Three strictly correlated electrons in a nanocrystal of 12 cubes

In continuous space, the density ρ is constant on unit cubes, listed with their lowest corners: A (0,0,0) 0.15, B (1,0,0) 0.15, C (2,0,0) 0.4, D (3,0,0) 0.35, E (1,1,0) 0.1, F (2,1,0) 0.2, G (3,1,0) 0.4, H (0,0,1) 0.3, J (2,0,1) 0.2, K (3,0,1) 0.4, L (2,1,1) 0.1, M (3,1,1) 0.25. Pairs at distance d repel with w = 1/d. V is the least mean repulsion of any plan, a joint distribution of the 3 positions with density ρ.

Bounds on V are rounded outwards (lower ones down, upper ones up). Gaps come from the printed numbers.

With ∫rρ = (7.75, 2.55, 2.75) and ∫r²ρ = 30.30, the mean d² of a pair is at most about (30.30 − 74.13/3) = 5.59, which would need a fixed centre of mass. As w is falling and convex in d², V ≥ 1.268.

A plan on cell centres becomes a continuous one, with the same distances, when all particles slide together across their cells. This one gives V ≤ 1.648:
probability | cells | d² | repulsion, rounded
0.1 | ADL | 9, 6, 3 | 0.333 + 0.408 + 0.577 = 1.318
0.05 | AGJ | 10, 5, 3 | 0.316 + 0.447 + 0.577 = 1.340
0.15 | BGK | 5, 5, 2 | 0.447 + 0.447 + 0.707 = 1.601
0.2 | CGK | 2, 2, 2 | 0.707 + 0.707 + 0.707 = 2.121
0.2 | CHM | 5, 3, 10 | 0.447 + 0.577 + 0.316 = 1.340
0.05 | DEJ | 5, 2, 3 | 0.447 + 0.707 + 0.577 = 1.731
0.05 | DEM | 5, 2, 5 | 0.447 + 0.707 + 0.447 = 1.601
0.05 | DFH | 2, 10, 6 | 0.707 + 0.316 + 0.408 = 1.431
0.1 | DFJ | 2, 2, 2 | 0.707 + 0.707 + 0.707 = 2.121
0.05 | FHK | 6, 3, 9 | 0.408 + 0.577 + 0.333 = 1.318

For a lower bound, take any plan and round each coordinate up or down at random, independently and without bias, to a mesh of spacing h. That adds a variance of h²/6 on average, so if w″ ≤ κ the repulsion rises by at most κh²/6 for each pair and axis, or 3κh²/2 in all. Lowering 1/d to (3c² − d²)/(2c³) for d < c makes κ = 2/c³. Whatever the plan, each cell's weight goes equally to its corners, giving node occupations m. So for any potential u on the nodes, the rounded plan costs at least the mesh bound, Σmu + min(repulsion − Σu), minimized over all their configurations. For h = 1 and c = 2.4, with an optimal u rounded:
y = 0, z = 0, x = 0, 1, 2, 3, 4: m = 0.01875, 0.0375, 0.06875, 0.09375, 0.04375; u = 0.004, 0.183, 0.362, 0.412, 0.287
y = 1, z = 0, x = 0, 1, 2, 3, 4: m = 0.01875, 0.05, 0.10625, 0.16875, 0.09375; u = 0.034, 0.22, 0.433, 0.474, 0.34
y = 2, z = 0, x = 1, 2, 3, 4: m = 0.0125, 0.0375, 0.075, 0.05; u = 0.147, 0.307, 0.359, 0.235
y = 0, z = 1, x = 0, 1, 2, 3, 4: m = 0.05625, 0.075, 0.09375, 0.16875, 0.09375; u = 0.034, 0.23, 0.434, 0.484, 0.34
y = 1, z = 1, x = 0, 1, 2, 3, 4: m = 0.05625, 0.0875, 0.14375, 0.2875, 0.175; u = 0.068, 0.289, 0.505, 0.54, 0.412
y = 2, z = 1, x = 1, 2, 3, 4: m = 0.0125, 0.05, 0.11875, 0.08125; u = 0.182, 0.379, 0.416, 0.287
y = 0, z = 2, x = 0, 1, 2, 3, 4: m = 0.0375, 0.0375, 0.025, 0.075, 0.05; u = 0, 0.158, 0.307, 0.36, 0.246
y = 1, z = 2, x = 0, 1, 2, 3, 4: m = 0.0375, 0.0375, 0.0375, 0.11875, 0.08125; u = 0.025, 0.193, 0.379, 0.427, 0.287
y = 2, z = 2, x = 2, 3, 4: m = 0.0125, 0.04375, 0.03125; u = 0.252, 0.307, 0.196
Rounded down, Σmu is 1.0729 and the minimum is 0.1434, with particles at (3, 1, 0), (3, 1, 1) and (0, 1, 2).

Finer meshes, with upper bounds from sliding plans across cells of side h (the best of which stands for V in gap/V), give
h | nodes | c | mesh bound | 3κh²/2, rounded up | V ≥ | V ≤ | gap/V | time
1 | 41 | 2.4 | 1.216 | 0.218 | 0.998 | 1.648 | 44% | 0.03 s
1/2 | 191 | 2 | 1.355 | 0.094 | 1.261 | 1.489 | 16% | 0.8 s
1/3 | 523 | 1.8 | 1.400 | 0.058 | 1.342 | 1.464 | 8.3% | 14 s

Averages over the finest plan (uncertified):
one electron in | the others' centre | nearest neighbour
A, around (0.5, 0.5, 0.5) | (3.2, 0.9, 0.9) | 2.5
B, around (1.5, 0.5, 0.5) | (3.4, 1.0, 1.1) | 2.0
C, around (2.5, 0.5, 0.5) | (2.6, 1.1, 1.2) | 1.7
D, around (3.5, 0.5, 0.5) | (2.2, 1.0, 1.1) | 1.7
E, around (1.5, 1.5, 0.5) | (3.2, 0.8, 1.0) | 2.1
F, around (2.5, 1.5, 0.5) | (2.7, 0.4, 1.2) | 1.7
G, around (3.5, 1.5, 0.5) | (2.2, 0.6, 1.0) | 1.7
H, around (0.5, 0.5, 1.5) | (3.1, 0.9, 0.8) | 2.6
J, around (2.5, 0.5, 1.5) | (2.7, 1.1, 0.5) | 1.7
K, around (3.5, 0.5, 1.5) | (2.3, 1.0, 0.6) | 1.7
L, around (2.5, 1.5, 1.5) | (2.8, 0.5, 0.5) | 1.8
M, around (3.5, 1.5, 1.5) | (2.1, 0.6, 0.7) | 1.7